Seven quantum particles joined as a network of 10 bonds: bounds from springs

Seven distinguishable particles of mass 1 move in the three-dimensional continuum at zero total momentum. They are bonded along 13, 15, 16, 17, 25, 26, 35, 36, 45, 46, and H = Σpᵢ²/2mᵢ + Σ_bonds v(r), with ħ = 1. Bound the ground-state energy E for v = −1/√r and v = r.

Bounds are rounded outwards (lower ones down, upper ones up), and the constants in their formulas in the safe direction. Percentages come from the printed numbers.

If the kinetic energy is at least Σap², with each p conjugate to its bond, then E is at least the sum of the lowest levels e(a) of ap² + v. The naive split divides each particle's 1/2m equally among its bonds. Any springs kr²/2 on the bonds give a split that wastes nothing: if their ground state has ⟨r²⟩ = (3/2)D on a bond, then a = kD²/2 and p = Σₗ⟨rₗ·r⟩pₗ/⟨r²⟩ (optimized Hall–Post). In the tables D, a and e are rounded down in turn, and sums count each bond of a row. For k = 1 the normal modes' z = ω² solve (z − 2)(z − 4)(z⁴ − 14z³ + 65z² − 112z + 56) = 0, and are 0.839, 2, 2.31, 4, 4.69, 6.16, so Σω = ΣD ≈ 10.50.
bonds | naive a | D | a
13 | 1/8 + 1/6 = 7/24 | 0.975437 | 0.475738
15, 16 | 1/8 + 1/8 = 1/4 | 0.955437 | 0.456429
17 | 1/8 + 1/2 = 5/8 | 1.303074 | 0.849000
25, 26, 45, 46 | 1/4 + 1/8 = 3/8 | 1.085677 | 0.589347
35, 36 | 1/6 + 1/8 = 7/24 | 0.982832 | 0.482979

For v = −1/√r, scaling gives e(a) ≥ −0.438042/a^(1/3). The best springs obey k ∝ 1/D^(5/4), solved by iteration (0.07 s) and rounded.
bond | naive e | e at k = 1 | tuned k | D | a | e
13 | −0.6606 | −0.56113 | 1 | 0.9895 | 0.4895 | −0.55582
15 (×2) | −0.6954 | −0.56893 | 1 | 0.9867 | 0.4867 | −0.55689
17 | −0.5124 | −0.46261 | 0.44 | 1.9028 | 0.7965 | −0.47256
25 (×4) | −0.6075 | −0.52247 | 0.77 | 1.2168 | 0.5700 | −0.52832
35 (×2) | −0.6606 | −0.55831 | 0.97 | 1.0101 | 0.4948 | −0.55383
Summing over bonds gives E ≥ −6.3150 (naive), −5.36810 (k = 1) and −5.36310 (tuned k). Parabolas α + 0.0426 kr²/2 that touch v lie above it, so envelope theory gives Σα + (3/2)Σω ≤ −7.3577 + 14.2617 × √0.0426, and E ≤ −4.4141. A Gaussian with variances sD has ⟨H⟩ ≤ 3.5655/s − 8.3115/s^(1/4), so E ≤ −5.2068 at s = 2.05. Write it as exp(−ρ²/4s). Any function of this hyperradius ρ sees at most −0.79234∇² − 16.816/√ρ in 18 dimensions, the operator that reproduces those terms, so E ≤ −5.2350.
Thus −5.36310 ≤ E ≤ −5.2350. Relative to the best upper bound, the three splits fall short by 21%, 2.5% and 2.4%, and the envelope misses by 16%. Tuning the springs closes 4% of the gap left at k = 1.

For v = r, scaling gives e(a) ≥ 2.3381 a^(1/3). The best springs obey k ∝ 1/√D, solved by iteration (0.08 s) and rounded.
bond | naive e | e at k = 1 | tuned k | D | a | e
13 | 1.550 | 1.82523 | 0.99 | 0.981943 | 0.477284 | 1.82721
15 (×2) | 1.472 | 1.80020 | 1 | 0.964859 | 0.465476 | 1.81201
17 | 1.999 | 2.21393 | 0.82 | 1.428489 | 0.836638 | 2.20314
25 (×4) | 1.686 | 1.96028 | 0.93 | 1.120781 | 0.584109 | 1.95446
35 (×2) | 1.550 | 1.83444 | 0.99 | 0.991630 | 0.486748 | 1.83920
Summing over bonds gives E ≥ 16.337 (naive), 19.14956 (k = 1) and 19.15061 (tuned k). Parabolas α + 0.78 kr²/2 that touch v lie above it, so envelope theory gives Σα + (3/2)Σω ≤ 6.764 + 15.309 × √0.78, and E ≤ 20.285. A Gaussian with variances sD has ⟨H⟩ ≤ 3.8273/s + 16.560 √s, so E ≤ 19.207 at s = 0.598. Functions of its hyperradius see at most −0.85052∇² + 3.9578 ρ in 18 dimensions, so E ≤ 19.195.
Thus 19.15061 ≤ E ≤ 19.195. Relative to the best upper bound, the three splits fall short by 15%, 0.24% and 0.23%, and the envelope misses by 5.7%. Tuning the springs closes 2% of the gap left at k = 1.